Weighted clusters for the spin-1/2 XY model on a bond-depleted checkerboard lattice, J = (1, 0.3, 0.5), Δ = 0

Spins 1/2 sit on an infinite checkerboard lattice with 1/6 of its bonds removed. Its 2D cell has four sites (A1, A2, B1, B2), and A2(−1,0) is A2 shifted by (−1,0) cells. Each cell's ten bonds form three symmetry classes:
class 1, J₁ = 1: A1–A2, A1–A2(−1,0) (making chains)
class 2, J₂ = 0.3: A1–B1, A1–B1(−1,−1), A2–B2, A2–B2(1,−1) (making chains)
class 3, J₃ = 0.5: A1–B2, A1–B2(0,−1), A2–B1, A2–B1(0,−1) (making chains)
H = Σ J (SˣᵢSˣⱼ + SʸᵢSʸⱼ + Δ SᶻᵢSᶻⱼ) counts each bond once, with Δ = 0 and ħ = 1. Bound the ground-state energy per site, e.

Bounds are rounded outwards (lower ones down, upper ones up). Gaps and percentages come from the printed numbers.

Let t₁, t₂, t₃ be the means of ⟨SˣSˣ + SʸSʸ⟩ over each class and z₁, z₂, z₃ those of ⟨SᶻSᶻ⟩ over each class. Then e = 0.5 t₁ + 0.3 t₂ + 0.5 t₃. One bond splits by its total Sᶻ, with levels −0.5, 0.5, 0 in class 1; −0.15, 0.15, 0 in class 2; −0.25, 0.25, 0 in class 3. Term by term, e ≥ −(1/2) × 0.5 − 0.15 − 0.25 = −0.6500.

Any state bounds e from above. These repeat a unit along the given cell vectors, perhaps with commuting or disjoint gates on top, so that interval arithmetic can evaluate them on the infinite lattice.
optimized unit | repeated by | e ≤
four unentangled spins | (1,0) (0,1) | −0.1791
four spins with 10 commuting gates exp(−iθSᶻSᶻ), one a bond, in local axes | (1,0) (0,1) | −0.2076
one 16-site cluster | (2,0) (0,2) | −0.2036
one 16-site cluster joined by three 4-site gates | (2,0) (1,−2) | −0.2118

For Anderson's cluster bound, spread one cell's total couplings, 2 for t₁, 1.2 for t₂, 2 for t₃, 0 for z₁, 0 for z₂ and 0 for z₃, over the matching terms in a cluster, to make an operator W. Averaged over its symmetry copies, ⟨W⟩ = 4e in the ground state, so e ≥ λ/4 for its lowest eigenvalue λ. The weights can be tuned, and other terms added with weights that cancel over equivalent places, since neither changes that average. These are six of 50 clusters tried with tuned weights, each the best trade-off of bound and simplicity in its size range, except IV, picked as a weaker contrast:
I, A1 with four of its six neighbours: A1, A2, A2(−1,0), B2, B2(0,−1)
II, A1 with its six neighbours: A1, A2, A2(−1,0), B2, B2(0,−1), B1, B1(−1,−1)
III, A1 with its six neighbours and two further sites: A1, A2, A2(−1,0), B2, B2(0,−1), B1, B1(−1,−1), A1(1,0), A1(−1,0)
IV, B1 with its four neighbours and four further sites: B1, A2, A2(0,1), A1, A1(1,1), B2, B2(1,0), A1(1,0), A1(0,1)
V, a class-1 bond with its eight neighbours and two further sites: A1, A2, B1, B2, B1(0,−1), B2(0,−1), A1(1,0), A2(−1,0), B1(−1,−1), B2(1,−1), A1(0,−1), A2(0,−1)
VI, a class-1 bond with its eight neighbours and four further sites: A1, A2, B1, B2, B1(0,−1), B2(0,−1), A1(1,0), A2(−1,0), B1(−1,−1), B2(1,−1), A1(0,−1), A2(0,−1), B1(−1,0), B2(1,0)

The table has certified lower bounds on e, with the number of free weights in brackets. The gap is from a row's best bound to the best trial state's energy, relative to that energy's magnitude, 0.2118.
cluster | sites | bonds by class | equal weights | tuned weights | added pair terms | added four-site terms | gap | seconds
I | 5 | 2+2+2 | −0.2278 | none free | none free | none free | 7.6% | <0.1
II | 7 | 2+4+4 | −0.2475 | −0.2263 (4) | none free | −0.2261 (6) | 6.8% | 0.3
III | 9 | 4+4+4 | −0.2883 | −0.2257 (6) | −0.2253 (12) | not run | 6.4% | 0.8
IV | 9 | 4+4+6 | −0.2601 | −0.2443 (8) | −0.2431 (14) | not run | 15% | 0.5
V | 12 | 4+8+8 | −0.2471 | −0.2219 (16) | −0.2206 (32) | not run | 4.2% | 8
VI | 14 | 4+8+10 | −0.2435 | −0.2214 (18) | −0.2191 (48) | not run | 3.4% | 57
On VI, tuned weights close 70% of the gap from −0.2435 and added pair terms 7.3%. The 7 sites of II beat the 9 of IV by 0.017.

Number the sites of III from 1 to 9. Each row's terms share its weight evenly.
for | terms | equal weight | mean in a ground state of that W | tuned weight
t₁ | 1–2, 1–3 | 1 | 0.071 | 1.97
t₁ | 2–8, 3–9 | 1 | −0.398 | 0.03
t₂ | 1–6, 1–7 | 0.6 | −0.183 | 0.12
t₂ | 2–4, 3–5 | 0.6 | −0.151 | 1.08
t₃ | 1–4, 1–5 | 1 | −0.336 | 1.77
t₃ | 2–6, 3–7 | 1 | −0.289 | 0.23
z₁ | 1–2, 1–3 | 0 | 0.012 | −0.11
z₁ | 2–8, 3–9 | 0 | −0.160 | 0.11
z₂ | 1–6, 1–7 | 0 | −0.028 | −0.09
z₂ | 2–4, 3–5 | 0 | −0.021 | 0.09
z₃ | 1–4, 1–5 | 0 | −0.117 | 0.11
z₃ | 2–6, 3–7 | 0 | −0.090 | −0.11
Equal weights let t₁ be −0.398 on 2–8 but 0.071 on the equivalent 1–2. Tuning gives these two terms the weights 0.015 and 0.99, and both means become −0.275 in a mixture of the tuned W's lowest states. For total Sᶻ = 1/2, 3/2, 5/2, 7/2, 9/2, W's lowest levels are −0.9025, −0.8978, −0.8726, −0.7950, 0.0000. With these rounded weights, interval Cholesky factorization proves W ≥ −0.9026, so e ≥ −0.2257.

That optimum still tells apart operators that the lattice makes equivalent. Added terms equalize the set below, the best of up to four tried, using one of the six further free weights.
added terms | mean beforehand | weight
SˣSˣ + SʸSʸ on 1–8, 1–9 | 0.175 | −0.05
SˣSˣ + SʸSʸ on 2–3 | 0.209 | 0.05
The twelve earlier weights are now 2.01, −0.01, 0.13, 1.07, 1.75, 0.25, −0.13, 0.13, −0.08, 0.08, 0.16, −0.16. With this rounding, W ≥ −0.9014, so e ≥ −0.2254, a gain of 0.0003. The table's −0.2253 comes from a separate certificate, with all twelve free weights tuned to seven decimals.

The best lower bound is the table's entry for VI with added pair terms, whose certificate isn't printed. So −0.2191 ≤ e ≤ −0.2118, which is 0.0327 to 0.0400 below the unentangled state's −0.1791. Diagonalizing 16 sites with periods (2,0) (0,2) gives an uncertified −0.2182.
uncertified mean | optimum of cluster VI | best trial state | difference × coefficient in e
t₁ | −0.2754 | −0.2723 | 0.0016
t₂ | 0.1819 | 0.1949 | 0.0039
t₃ | −0.2717 | −0.2682 | 0.0018
z₁ | −0.0726 | −0.0681 | 0.0000
z₂ | 0.0123 | 0.0142 | 0.0000
z₃ | −0.0589 | −0.0559 | 0.0000
The last column adds up to 0.0073, which is cluster VI's gap.

Retuning cluster V, without added terms, at other values of Δ gives these bounds, beside some of its uncertified means:
Δ | e ≥ | z₁ | z₂ | z₃
−0.6 | −0.1953 | 0.11 | 0.17 | 0.17
−0.4 | −0.1996 | −0.06 | 0.02 | −0.05
−0.2 | −0.2100 | −0.06 | 0.01 | −0.06
0.2 | −0.2353 | −0.08 | 0.01 | −0.07
0.4 | −0.2505 | −0.09 | 0.01 | −0.08
0.8 | −0.2860 | −0.10 | 0.01 | −0.10
Used as a trial state at another Δ, the original ground state has energy e + (0.5 z₁ + 0.3 z₂ + 0.5 z₃)(Δ), which can't be below that row's bound. Since e ≤ −0.2118, Δ = 0.8 gives 0.5 z₁ + 0.3 z₂ + 0.5 z₃ ≥ (−0.2860 + 0.2118)/0.8 ≥ −0.093 and Δ = −0.4 gives 0.5 z₁ + 0.3 z₂ + 0.5 z₃ ≤ (−0.1996 + 0.2118)/(−0.4) ≤ −0.030.